Anharmonic zero-point energy of ZnF₂

In dimensionless normal coordinates q ∈ ℝ⁴, without rotational and Coriolis terms, model ZnF₂ by H = Σωᵢ(pᵢ² + qᵢ²)/2 + V₃ + V₄ + 0.02Σqᵢ⁶, with pᵢ = −i∂ᵢ. In cm⁻¹, ω₁ = 758 (Zn–F stretch), ω₂ = 594 (Zn–F stretch), ω₃ = 163 (bend) and ω₄ = 163 (bend), and

V₃ = −80q₁²q₂ − 21q₂³ + 28(q₂q₃² + q₂q₄²),
V₄ = 1.7q₁⁴ + 7.9q₁²q₂² − 5.9(q₁²q₃² + q₁²q₄²) + 1.1q₂⁴ − 4.1(q₂²q₃² + q₂²q₄²) + 0.74(q₃⁴ + q₄⁴) + 1.5q₃²q₄².

These are the leading terms, rounded, of a fit to B3LYP/def2-TZVPP gradients, and the sextic wall is added by hand. Bound the lowest eigenvalue E. All claims are about this model, not about experiment.

Bounds, including any figure marked "at least", are rounded outwards (lower ones down, upper ones up), and the threshold for t is rounded up. Widths and percentages come from the printed numbers.

The wall is needed. Without it, the potential along q = t(0, −1, 1, 0) is 378.5t² − 7t³ − 2.26t⁴, negative beyond t = 11.5, so a wave packet moved out there has arbitrarily low energy.

The harmonic ground state has energy 839, plus ¾(1.7 + 1.1 + 1.48) + ¼(7.9 − 11.8 − 8.2 + 1.5) = 0.56 from V₄ and 0.15 from the wall. So E ≤ 839.71. At second order, V₃'s mean slopes lower this by 43.5²/1188 = 1.593, and its three-quantum states by 1.370 (0.758 from q₁²q₂). The result, 836.747, is no bound.

For polynomials Wᵢ(q), ‖(∂ᵢ + Wᵢ)ψ‖² ≥ 0 says that pᵢ² ≥ ∂ᵢWᵢ − Wᵢ². So E ≥ L if the potential plus Σωᵢ(∂ᵢWᵢ − Wᵢ²)/2 − L is a sum of squares. A semidefinite program finds W and Gram matrices of sizes 10, 6, 6, 2, 6, 2, 2 and 1, which are then made exact and checked. The slack is the distance from L to the best upper bound, 836.780, relative to the 2.93 by which the harmonic state lies above that.

terms in Wᵢ | coefficients | L | slack | time
linear | 5 | 509.0 | 11200% | 200 ms
linear, and qᵢ², qᵢ³ | 10 | 751.7 | 2900% | 100 ms
any quadratic (without qᵢ³) | 12 | 692.1 | 4940% | 200 ms
cubic in qᵢ and one other mode | 28 | 836.26 | 18% | 100 ms
any cubic | 28 | 836.26 | 18% | 100 ms

Ritz's method gives E ≤ 838.13 with up to 2 quanta (15 states), 836.785 with up to 4 quanta (70 states) and 836.780 with up to 6 quanta (210 states). Up to 14 quanta change none of these digits.

The last certificate's largest terms are

W₁ ≈ 0.9989q₁ − 0.075q₁q₂ − 0.0042q₁q₃² − 0.0042q₁q₄² + 0.0025q₁q₂²
W₂ ≈ 0.9987q₂ − 0.0638 − 0.0383q₁² − 0.0352q₂² + 0.0277q₃²
W₃ ≈ 0.9959q₃ + 0.0707q₂q₃ − 0.013q₁²q₃ − 0.0098q₂²q₃ + 0.0034q₃³
W₄ ≈ 0.9959q₄ + 0.0707q₂q₄ − 0.013q₁²q₄ − 0.0098q₂²q₄ + 0.0034q₄³

To first order, −80q₁²q₂ calls for 2·(−80)/2110 = −0.076 as the coefficient of q₁q₂ in W₁; the optimum has −0.075. The dual program is a relaxation: it minimizes the energy over moments of q that obey just these inequalities. The next table gives the fall in L when one Wᵢ alone is kept linear, and uncertified moments for linear W / cubic W / the best Ritz state.

mode | loss | ⟨q⟩ | ⟨q²⟩ | ⟨q⁴⟩
1 (758) | 91 | 0 | 0.770 / 0.505 / 0.504 | 63.43 / 0.65 / 0.76
2 (594) | 80 | −0.011 / 0.073 / 0.073 | 0.788 / 0.512 / 0.510 | 33.91 / 0.70 / 0.79
3 (163) | 0.23 | 0 | 1.096 / 0.503 / 0.503 | 62.61 / 0.79 / 0.76
4 (163) | 0.23 | 0 | 1.096 / 0.503 / 0.503 | 62.61 / 0.79 / 0.76

Of the first row's slack, the second row (one-mode terms) removes 74%, and the fourth (those and pairs of modes) 99.84%. For this model of ZnF₂, 836.26 ≤ E ≤ 836.780, a width of 0.062% of E. The harmonic value 839 is too high by at least 2.2, and the second-order one is not excluded. With the wall raised from 0.02, the same methods give [836.68, 837.09] (width 0.41) at 0.06 and [837.42, 838.15] (width 0.73) at 0.2.

Gaps and ratios use the printed bounds unless stated. Intermediate decimals and uncertified values are each rounded from full precision. The final lower bound is the row 'any cubic', and needs its whole certificate, not just the terms printed.